Is Seidl's plan optimal for five particles with a Lorentzian repulsion?

On a continuous line, the unit cells from x = 0 to 10 have constant densities ρ = A 0.8, B 0.6, C 0.3, D 0.2, E 0.45, F 0.75, G 0.8, H 0.6, J 0.3, K 0.2. Pairs at distance d repel with w = 6.25/(d² + 6.25). V is the least mean repulsion of any plan, a joint distribution of the 5 positions with density ρ.

Bounds on V are rounded outwards (lower ones down, upper ones up), and percentages come from the printed numbers. Numbers after “at least” are rounded down, and those after “within” up.

With ∫xρ = 23.05 and ∫x²ρ ≈ 145.367, the mean d² of a pair is at most (1/2)(145.367 − 531.303/5) ≈ 19.55, which would need a fixed centre of mass. As w is falling and convex in d², V ≥ 2.422.

The running totals of ρ are 0.8, 1.4, 1.7, 1.9, 2.35, 3.1, 3.9, 4.5, 4.8, 5. Seidl's plan puts particles where they reach t, t + 1, t + 2, t + 3 and t + 4, for t uniform in (0, 1), moving linearly through
t | positions | repulsion, at the unrounded positions
0 | 0, 1.33, 4.22, 5.87, 7.17 | 4.021
0.1 | 0.13, 1.5, 4.44, 6, 7.33 | 4.017
0.35 | 0.44, 1.92, 5, 6.31, 7.75 | 4.014
0.4 | 0.5, 2, 5.07, 6.38, 7.83 | 4.005
0.5 | 0.63, 2.33, 5.2, 6.5, 8 | 3.994
0.7 | 0.88, 3, 5.47, 6.75, 8.67 | 3.833
0.8 | 1, 3.5, 5.6, 6.88, 9 | 3.807
0.9 | 1.17, 4, 5.73, 7, 9.5 | 3.764
1 | 1.33, 4.22, 5.87, 7.17, 10 | 3.661
Integrating over t gives V ≤ 3.9188. The plan would be optimal if w were convex in d, but w is concave below d ≈ 1.44. The tangent at d = 2.5 stays under w down to 0, and using it on that stretch makes w convex and gives V ≥ 3.8224. The two differ because neighbours come within 1.27.

A plan on cell centres becomes a continuous one, with the same distances, when all particles slide together across their cells. This one gives V ≤ 3.991:
probability | cells | d | repulsion, rounded
0.35 | ABEGH | 1, 4, 6, 7, 3, 5, 6, 2, 3, 1 | 4.043
0.05 | ACFFH | 2, 5, 5, 7, 3, 3, 5, 0, 2, 2 | 4.362
0.05 | ACFGH | 2, 5, 6, 7, 3, 4, 5, 1, 2, 1 | 4.295
0.2 | ACFGJ | 2, 5, 6, 8, 3, 4, 6, 1, 3, 2 | 3.767
0.1 | ADFGJ | 3, 5, 6, 8, 2, 3, 5, 1, 3, 2 | 3.948
0.05 | ADFGK | 3, 5, 6, 9, 2, 3, 6, 1, 4, 3 | 3.550
0.05 | BBFFH | 0, 4, 4, 6, 4, 4, 6, 0, 2, 2 | 4.639
0.05 | BDFGK | 2, 4, 5, 8, 2, 3, 6, 1, 4, 3 | 3.900
0.1 | BEFHK | 3, 4, 6, 8, 1, 3, 5, 2, 4, 2 | 3.900

For a lower bound, take any plan and round each coordinate up or down at random, independently and without bias, to a mesh of spacing h. That adds a variance of h²/6 on average, so if w″ ≤ κ the repulsion rises by at most κh²/6 for each pair, or 5κh²/3 in all. Here w″ peaks at d² = 6.25, and κ = 0.08 suffices. Whatever the plan, each cell's weight goes equally to its ends, giving node occupations m. So for any potential u on the nodes, the rounded plan costs at least the mesh bound, Σmu + min(repulsion − Σu), minimized over all their configurations. For h = 1, with an optimal u rounded:
x = 0, 1, 2, 3, 4, 5, 6, 7, 8, 9, 10: m = 0.4, 0.7, 0.45, 0.25, 0.325, 0.6, 0.775, 0.7, 0.45, 0.25, 0.1; u = 0.434, 0.843, 0.968, 1.077, 1.301, 1.413, 1.471, 1.309, 0.856, 0.398, 0
Rounded down, Σmu is 5.2802 and the minimum is −1.3751, with particles at 0, 2, 5, 6 and 8.

Finer meshes, with upper bounds from sliding plans across cells of side h (the best of which stands for V in gap/V), give
h | nodes | mesh bound | 5κh²/3, rounded up | V ≥ | V ≤ | gap/V | time
1 | 11 | 3.905 | 0.134 | 3.771 | 3.991 | 5.6% | 0.02 s
1/2 | 21 | 3.912 | 0.034 | 3.878 | 3.938 | 1.5% | 0.1 s
1/4 | 41 | 3.9167 | 0.0084 | 3.9083 | 3.9225 | 0.36% | 2 s

The best of these bounds are 3.9083 ≤ V ≤ 3.9188, so Seidl's plan is within 0.27%, but not proved optimal. Changing the range in w = s/(d² + s), and taking the better of the mesh h = 1/4 and the bounds from Seidl's plan:
s | V ≥ | V ≤ | Seidl's plan | which is
1 | 1.2879 | 1.2880 | 1.2880 | optimal, as the tangent at d = 1 leaves w unchanged at all its distances
2.25 | 2.2510 | 2.2557 | 2.2557 | within 0.21%, but not proved optimal
16 | 5.6558 | 5.6632 | 5.6895 | too high by at least 0.46%
56.25 | 7.8066 | 7.8103 | 7.8561 | too high by at least 0.58%